Partition function of an Ising spin glass on a small-world ring

Spins σ = ±1 on sites a to i have H = −ΣJσσ′ over 16 bonds.
J = 1: ab, gh
J = −1: ac, ai, bc, be, fg
J = 2: af, ah, cd, de, eg, hi
J = −2: bg, cg, ef
Bound ln Z at kT = 3.

Bounds are rounded outwards (lower ones down, upper ones up), and the gaps between them come from the printed numbers.

As a trial state, keep only the tree af, ah, bg, cd, de, ef, eg, hi. Correlations multiply along it, with t₁ = tanh(1/3) = 0.3215 and t₂ = tanh(2/3) = 0.5828, so the other bonds' J⟨σσ⟩ are: ab via feg, t₂⁴; ac via fed, t₂⁴; ai via h, −t₂²; bc via ged, t₂⁴; be via g, t₂²; cg via de, −2t₂³; fg via e, t₂²; gh via efa, −t₂⁴. Gibbs–Bogoliubov adds (t₂² − 2t₂³ + 2t₂⁴)/T to 9 ln 2 + 8 ln cosh(2/3), so ln Z ≥ 7.956. Retuning the tree's correlations gives 8.114, with ah moving most, to 0.33.

If a random tree contains each bond with probability ρ, then H is the mean of tree models with couplings J/ρ, and convexity bounds ln Z from above. With the two trees
ab, af, ah, ai, bg, cd, cg, eg
ac, bc, be, de, ef, fg, gh, hi
equally likely, ln Z ≤ 9 ln 2 + (7/2) ln cosh(2/3) + (9/2) ln cosh(4/3) ≤ 10.148. Weighting all spanning trees by Π|J| makes ρ = |J| times the effective resistance: it runs from 253/793 on fg to 581/793 on hi. The unrounded values give 10.017.

Any n sites can hold Σρ ≤ n − 1, and within that limit the best ρ evens out |J|/ρ. Taking the densest part each time, and then contracting it, gives the bonds among a, b, c, d, e, f, g, with Σ|J| = 19 for six tree bonds; then ah, ai, gh, hi, with Σ|J| = 6 for two tree bonds. So ln Z ≤ 9 ln 2 + 6 ln cosh(19/18) + 2 ln cosh(1) ≤ 9.967, whatever the signs.

Splitting Z by the relative signs of some spins merges them into one, which feels the sum of their fields. Each line bounds one branch's ln Z with its own best ρ, after any constant ΣJσσ′/T among the merged spins.
c = e: field −a − 2b + 4d − 2f; 8 ln 2 + ln cosh(4/3) + 6 ln cosh(17/18) ≤ 8.6054
c = −e: field −a + 2f − 4g; 8 ln 2 + ln cosh(4/3) + 5 ln cosh(1) ≤ 8.4215
c = e = a: field −b + 4d + 2h − i; −1/3 + 7 ln 2 + ln cosh(4/3) + 2 ln cosh(5/6) + 2 ln cosh(2/3) + ln cosh(1/3) ≤ 6.3220
c = e = −a: field −3b + 4d − 4f − 2h + i; 1/3 + 7 ln 2 + 2 ln cosh(4/3) + 4 ln cosh(1) ≤ 8.3353
c = −e = a: field b + 4f − 4g + 2h − i; −1/3 + 7 ln 2 + 2 ln cosh(3/2) + 3 ln cosh(1) ≤ 7.5310
c = −e = −a: field −b − 4g − 2h + i; 1/3 + 7 ln 2 + ln cosh(4/3) + 3 ln cosh(1) + ln cosh(1/3) ≤ 7.2487
c = e = a = g: field −3b + 4d − f + 3h − i; −1/3 + 6 ln 2 + ln cosh(4/3) + 3 ln cosh(1) + ln cosh(1/3) ≤ 5.8889
c = e = a = −g: field b + 4d + f + h − i; −1/3 + 6 ln 2 + ln cosh(4/3) + 2 ln cosh(2/3) + 2 ln cosh(1/3) ≤ 5.0570
c = e = −a = g: field −5b + 4d − 5f − h + i; 1/3 + 6 ln 2 + 2 ln cosh(5/3) + ln cosh(4/3) + 2 ln cosh(2/3) ≤ 7.6317
c = e = −a = −g: field −b + 4d − 3f − 3h + i; 1/3 + 6 ln 2 + ln cosh(4/3) + 3 ln cosh(1) + ln cosh(1/3) ≤ 6.5555
c = −e = a = g: field −b + 3f + 3h − i; −5/3 + 6 ln 2 + 3 ln cosh(1) + ln cosh(1/3) ≤ 3.8482
c = −e = a = −g: field 3b + 5f + h − i; 1 + 6 ln 2 + ln cosh(5/3) + ln cosh(1) + 2 ln cosh(2/3) ≤ 7.0162
c = −e = −a = g: field −3b − f − h + i; −1 + 6 ln 2 + ln cosh(1) + 2 ln cosh(2/3) + ln cosh(1/3) ≤ 4.0622
c = −e = −a = −g: field b + f − 3h + i; 5/3 + 6 ln 2 + 2 ln cosh(1) + 2 ln cosh(1/3) ≤ 6.8023
The table sums Z over these branches and those of further splits, giving each its own retuned tree for the lower bound. The spins are picked greedily for the upper bound, in an untimed search. Gaps are relative to ln Z − 9 ln 2, which by enumeration is 2.138.
spins merged | ln Z ≥ | ln Z ≤ | gap | time
ce | 8.246 | 9.211 | 45% | 0.08 s
cea | 8.310 | 8.987 | 32% | 0.1 s
ceag | 8.344 | 8.595 | 12% | 0.2 s
ceagh | 8.375 | 8.376 | 0.047% | 0.04 s

Of five rings of 3 bonds, ahi and bcg are frustrated; of eleven rings of 4 bonds, abgc, abgh, acgf, afgh, bcge and cdeg are frustrated. Enumeration gives the levels −17 (×4), −15 (×2), −13 (×10), −11 (×16), … and ln Z = 8.376. Bethe's choice ρ = 1 gives 8.488, which the bounds already show to be too high. At other temperatures, without branching, ln Z is bounded as follows.
T | tree ≥ | exact | reweighted ≤
12 | 6.35 | 6.39 | 6.51
6 | 6.69 | 6.82 | 7.28
3/2 | 12.95 | 13.08 | 17.49
3/4 | 24.06 | 24.10 | 34.03